Delsarte–Yudin bounds for 24 quaternionic lines on ℍP³ with the logarithmic repulsion −ln r

N = 24 lines in quaternionic 4-space act as classical particles. Unit vectors x and y have the distance r = √(1 − |⟨x,y⟩|²). The energy E sums −ln r over all 276 pairs, and E₀ is its minimum.

Bounds are rounded outwards (lower ones down, upper ones up). Gaps come from the printed bounds.

With t = |⟨x,y⟩|², a pair has f(t) = −½ ln(1 − t). The zonal polynomials of ℍP³ are P₁ = (4t − 1)/3, P₂ = (15t² − 9t + 1)/7, P₃ = (55t³ − 55t² + 15t − 1)/14, P₄ = (1001t⁴ − 1430t³ + 660t² − 110t + 5)/126, … By the addition theorem, each structure factor S_k = 1 + (1/12) Σ_pairs P_k(t) is a sum of squares. For h = Σ c_k P_k,
E = 288 c₀ − 12 h(1) + Σ_pairs (f − h) + 12 Σ_(k≥1) c_k S_k,
so E₀ ≥ 288 c₀ − 12 h(1) if h ≤ f and c₁, c₂, … ≥ 0.

Where should h touch f? The uniform moments are ⟨t^j⟩ = 1/4, 1/12, … If S₁ to S_m vanished, a particle's 23 partners would have Σ t^j = 24⟨t^j⟩ − 1 = 5, 1, … up to j = m. Rule m, the Gauss or Radau quadrature for these sums, puts w partners at each root t of a polynomial. As f's derivatives are nonnegative, its Hermite interpolant there is an h ≤ f. Each has c_k ≥ 0, and proves E₀ ≥ 12 Σ w f. The last column is the rule's own 1 + Σ w P_(m+1)(t), which no real configuration can make negative. All entries are calculated from the unrounded t and w.
m | polynomial | t (w) | f(t) | lower bound | S_(m+1)
1 | 23t − 5 | 5/23 (23) | 0.1226 | 33.826899 | 0.19
At m = 2 the rule needs w = −2.0 at t = 0. Rule 1 has S₃ = 1.4, S₄ = 0.97, S₅ = 0.94, S₆ = 1.0, S₇ = 0.99, and nothing negative up to k = 12, so by duality those degrees add nothing.

The tangent at t = 0.217 is, to 8 decimals,
h = 0.12231129 + 0.6385696(t − 0.217)
= −0.01625831 + 0.6385696t
= 0.14338409 + 0.4789272 P₁.
Here f − h = (t − 0.217)² f⁽²⁾(ξ)/2 ≥ 0, h(1) = 0.62231129 and E₀ ≥ 33.82688.

The best of 1000 numerical descents has, numerically, 24 inequivalent sites, with t from 0.212 to 0.223. Its verified energy gives 33.826899 ≤ E₀ ≤ 33.827298. Random positions average 42.714, so the correlation energy (the amount that the upper bound saves) is 8.887. Relative to the correlation energy, the gap is 0.0045% at degree 1.

Of the remaining gap of 0.000399, Σ (f − h) supplies 98.3% (all shares are uncertified, and from unrounded values). Here the trial's pairs are assigned to the relaxed optimum's nearest shell in t:
r | partners, relaxed | partners, trial | share of gap
0.885 | 23.0 | 23 | 98.3%
The S_k supply 1.7%. Forbidding P_k at degree 1 adds the last column to the relative gap. A 0 means zero within the solvers' tolerance.
k | c_k | relaxed S_k | trial S_k | share of gap | loss
1 | 0.479 | 0 | 1.2×10⁻⁶ | 1.7% | 381%

No slack term can exceed the gap, so a ground state has every r in [0.866, 0.903] (by interval bounds on the last f − h; the trial's least is 0.882) and S₁ ≤ 0.000399/(12c₁) ≤ 7.0×10⁻⁵.